The equation of state of the depleted Kondo model on the diamond chain with flux π

Spin-½ electrons move on an infinite one-dimensional lattice with sites A, B and C in each cell. Each site i of kind A also has a localized spin ½, labelled i′. Each cell's bonds, with the far end's cell offset in brackets, are A–B, A–C, B–A(1), with t = 1; C–A(1), with t = −1. Coordination numbers are 4 for A, and 2 for B and C.

  H = −Σ_bonds t T_ij + Σ_sites J_K S_i·S_i′,

with T_ij = Σ_σ (c†_iσ c_jσ + h.c.), n_i = n_i↑ + n_i↓ and S_i the spin at i. Here J_K = −4 on A; J_K = 0 on B and C. Let e(n) be the ground-state energy per site at n electrons per site. What do bounds on it prove about the chemical potential, the charge gap at n = 1/3 and phase separation?

Bounds are rounded outwards (lower ones down, upper ones up), and trial values Φ up; a tiny safety margin can shift even round values. Percentages come from the printed numbers.

Lower bounds come from Anderson's argument. In a symmetry-averaged state equivalent terms have equal means, so one cell of H − μ Σ n_i has the same mean as any cluster operator h with the same total coefficient for each type of term. That mean is at least the lowest level of h over all particle numbers. The equivalent sites are B ~ C. Symmetries may change signs of c, so within a type a hopping on a bond of opposite t counts with a minus sign. The coefficients are optimized on the sites A0 B0 A1, and then on A0 B0 C0 A1 B1, there with T_ij and S_i·S_j allowed on further pairs, in 0.5 s a point. Sites are named by position, so B1 is site B of cell 1. Upper bounds are from matrix-product states of bond dimension up to 28. The gap between the two is given relative to the energy that the upper bound gains over uncorrelated sites, filled at random so as to minimize just the on-site terms.

At n = 1/3, with sites numbered from 1 as listed, the coefficients on three sites, at μ = −2.79, round to
  h = −4(T_12 + T_23)/2 − 4(S_1·S_1′ + S_3·S_3′)/2 + 2.79(n_1 + n_3)/2 + 5.58 n_2.
With 0, 1, 2, … electrons the lowest levels are about 0.00, −0.435, −0.435, 0.81, 2.68, 9.63, 16.74. The proved minimum gives e ≥ [−0.4352 − 2.79]/3 ≥ −1.0751.

The table's other lower bounds, including all those on 5 sites, come from separate certificates that are not shown. Unless stated otherwise, what follows uses the better lower bound in each row. Each certificate holds at every density, as a line of slope μ below e(n).
n | lower bound, 3 sites | lower bound, 5 sites | upper bound | uncorrelated sites | gap | the better bound's line
1/6 | −0.5621 | −0.4271 | −0.4269 | −0.1667 | 0.077% | −0.0001 − 2.562n
1/3 | −1.0751 | −0.8541 | −0.8538 | −0.3333 | 0.058% | −0.0001 − 2.562n
2/3 | −1.8662 | −1.4657 | −1.4157 | −0.3333 | 4.6% | −0.3697 − 1.644n
1 | −2.0654 | −1.6144 | −1.4157 | −0.3333 | 18% | −1.6144
4/3 | −1.8662 | −1.4657 | −1.4157 | −0.3333 | 4.6% | −3.6577 + 1.644n
5/3 | −1.0751 | −0.8541 | −0.8538 | −0.3333 | 0.058% | −5.1241 + 2.562n
11/6 | −0.5621 | −0.4271 | −0.4269 | −0.1667 | 0.077% | −5.1241 + 2.562n
Exactly, e(0) = 0 and e(2) = 0.

Since e is convex, its slopes on either side of n lie between those of any chords to a lower and a higher density. The best chords give:
  n = 1/6: μ ≥ (−0.4271 − 0)/(1/6) ≥ −2.57 and μ ≤ (−0.8538 + 0.4271)/(1/6) ≤ −2.56
  n = 1/3: μ ≥ (−0.8541 − 0)/(1/3) ≥ −2.57 and μ ≤ (−1.4157 + 0.8541)/(1/3) ≤ −1.68
  n = 2/3: μ ≥ (−1.4657 + 0.8538)/(1/3) ≥ −1.84 and μ ≤ (−1.4157 + 1.4657)/(2/3) ≤ 0.08
  n = 1: μ ≥ (−1.6144 + 1.4157)/(1/3) ≥ −0.60 and μ ≤ (−1.4157 + 1.6144)/(1/3) ≤ 0.60
  n = 4/3: μ ≥ (−1.4657 + 1.4157)/(2/3) ≥ −0.08 and μ ≤ (−0.8538 + 1.4657)/(1/3) ≤ 1.84
  n = 5/3: μ ≥ (−0.8541 + 1.4157)/(1/3) ≥ 1.68 and μ ≤ (0 + 0.8541)/(1/3) ≤ 2.57
  n = 11/6: μ ≥ (−0.4271 + 0.8538)/(1/6) ≥ 2.56 and μ ≤ (0 + 0.4271)/(1/6) ≤ 2.57
The charge gap at n = 1/3, the jump of the slope, is at most −1.68 + 2.57 = 0.89. Chords cannot show that it is positive.

If two densities coexist, e is linear between them. That rules out these pairs, and any that enclose them:
  1/6 and 2/3: mixed with weights 2/3 and 1/3, they have energy at least −0.7733, but e(1/3) ≤ −0.8538;
  1/3 and 1: mixed with weights 1/2 and 1/2, they have energy at least −1.2343, but e(2/3) ≤ −1.4157;
  1 and 5/3: mixed with weights 1/2 and 1/2, they have energy at least −1.2343, but e(4/3) ≤ −1.4157;
  4/3 and 11/6: mixed with weights 1/3 and 2/3, they have energy at least −0.7733, but e(5/3) ≤ −0.8538.

At a given μ the density minimizes e − μn. A line a + sn and a trial value Φ of e − μn then require a + (s − μ)n ≤ Φ.
  At μ = −1.5 the state with n = 2/3 reaches −0.4157, so n ≥ (−0.4157 + 0.0001)/(−2.562 + 1.5) ≥ 0.39 and n ≤ (−0.4157 + 1.6144)/(0 + 1.5) ≤ 0.80.
  At μ = −0.5 the state with n = 2/3 reaches −1.0823, so n ≥ (−1.0823 + 0.3697)/(−1.644 + 0.5) ≥ 0.62 and n ≤ (−1.0823 + 1.6144)/(0 + 0.5) ≤ 1.07.
  At μ = 0.5 the state with n = 4/3 reaches −2.0823, so n ≥ (−2.0823 + 1.6144)/(0 − 0.5) ≥ 0.93 and n ≤ (−2.0823 + 3.6577)/(1.644 − 0.5) ≤ 1.38.
  At μ = 1.5 the state with n = 4/3 reaches −3.4157, so n ≥ (−3.4157 + 1.6144)/(0 − 1.5) ≥ 1.20 and n ≤ (−3.4157 + 5.1241)/(2.562 − 1.5) ≤ 1.61.